Gap of an XYZ ferromagnet at its factorizing field on the cubic lattice with a site on every edge

Spins ½ sit on the cubic lattice with a site on every edge (each corner site has 6 neighbours; each edge site has 2 neighbours). H sums a term h over the bonds: P + (1/2)Q, where P projects on 3|↑↑⟩ − 5|↓↓⟩ and Q on the singlet. Bound the least nonzero level Δ in the limit of large tori.

All bounds are rounded outwards (lower ones down, upper ones up). The percentage width comes from the printed bounds.

In Pauli matrices, h = 3/8 − (47/136)XX′ + (13/136)YY′ + (1/8)ZZ′ − (2/17)(Z + Z′). The two uniform products of |↑⟩ ± (√15/5)|↓⟩ have zero energy, and overlap by 1/4 per site.

Upper bounds. Call one ground state's spin 0 and the orthogonal spin 1. Then h gives 01 the energy 47/68 and 11 the energy 2/17, with amplitude 13/68 for 01 ↔ 10 and −√15/17 for 01 ↔ 11. Waves of a few flips become orthogonal to both ground states on large tori. One flip spread evenly over all sites costs 3 × 15/17 = 45/17. The normalized uniform waves of one flip on corner sites, one flip on edge sites and two on bonds have the matrix [[141/34,13√3/34,−3√10/17], [13√3/34,47/34,−√30/17], [−3√10/17,−√30/17,145/34]], whose lowest level gives Δ ≤ 1.220. The best one-flip Bloch wave found gives Δ ≤ 1.232. Bloch waves of all configurations within 1, 2 moves of one flip (10, 46 per cell, 0.05 s) give 1.220, 1.218, and 99.4% of the best one's weight is on single flips. Allowing up to 4 moves gains nothing in the first 4 digits.

Lower bounds come from H² ≥ γH. In H², products of disjoint bonds are ≥ 0, and adjacent ones obey {h,h′} ≥ −c(h + h′), with c set by the worse parity sector of three spins:
on ↓↑↑, ↑↓↑, ↑↑↓, ↓↓↓: h + h′ = [[35,−17,0,−30], [−17,34,−17,0], [0,−17,35,−30], [−30,0,−30,100]]/68, {h,h′} = [[612,−595,1189,−2010], [−595,578,−595,1020], [1189,−595,612,−2010], [−2010,1020,−2010,5000]]/4624, c = 0.2424 ≤ 0.243
Also (1/2)h ≤ h² ≤ h. So each bond is left with γ = 1/2 − 6 × 0.243 ≈ −0.96, which proves nothing.

Knabe's argument squares the star of bonds at each site, which counts each adjacent pair once and each h² twice. The star of 6 at corner sites has gap ≥ 0.617 and the star of 2 at edge sites has gap ≥ 0.507 (a root of 68x² − 137x + 52). Then each bond is left with γ = 0.617 + 0.507 − 1, and Δ ≥ 0.124.
The octagons of bonds have gap ≥ 0.799. Square each instead, with weight 1/4 so that no product is overcounted, correct the count of h², and pay c for the adjacent pairs left over. Then each bond is left with γ = 1 × 0.799 − 4 × 0.243 ≈ −0.17, which proves nothing.

A semidefinite program instead splits H² − γH, sharing out its nearby products and each P and Q among clusters so that every cluster's operator is ≥ 0:
clusters added | shapes so far | unknown weights | Δ ≥ | seconds
three connected sites | 2 | 4 | fails (≈ −0.70) | 0.02
a site with its neighbours and all their mutual bonds | 3 | 7 | 0.409 | 0.1
loops of 8 sites | 4 | 15 | 0.975 | 0.8
all connected sets of 4 | 6 | 27 | 0.975 | 0.7
all connected sets of 5 | 12 | 72 | 1.163 | 1
Without the products of disjoint bonds, the last row would give 0.425.

So 1.163 ≤ Δ ≤ 1.218, a width of 4.5% of the upper bound.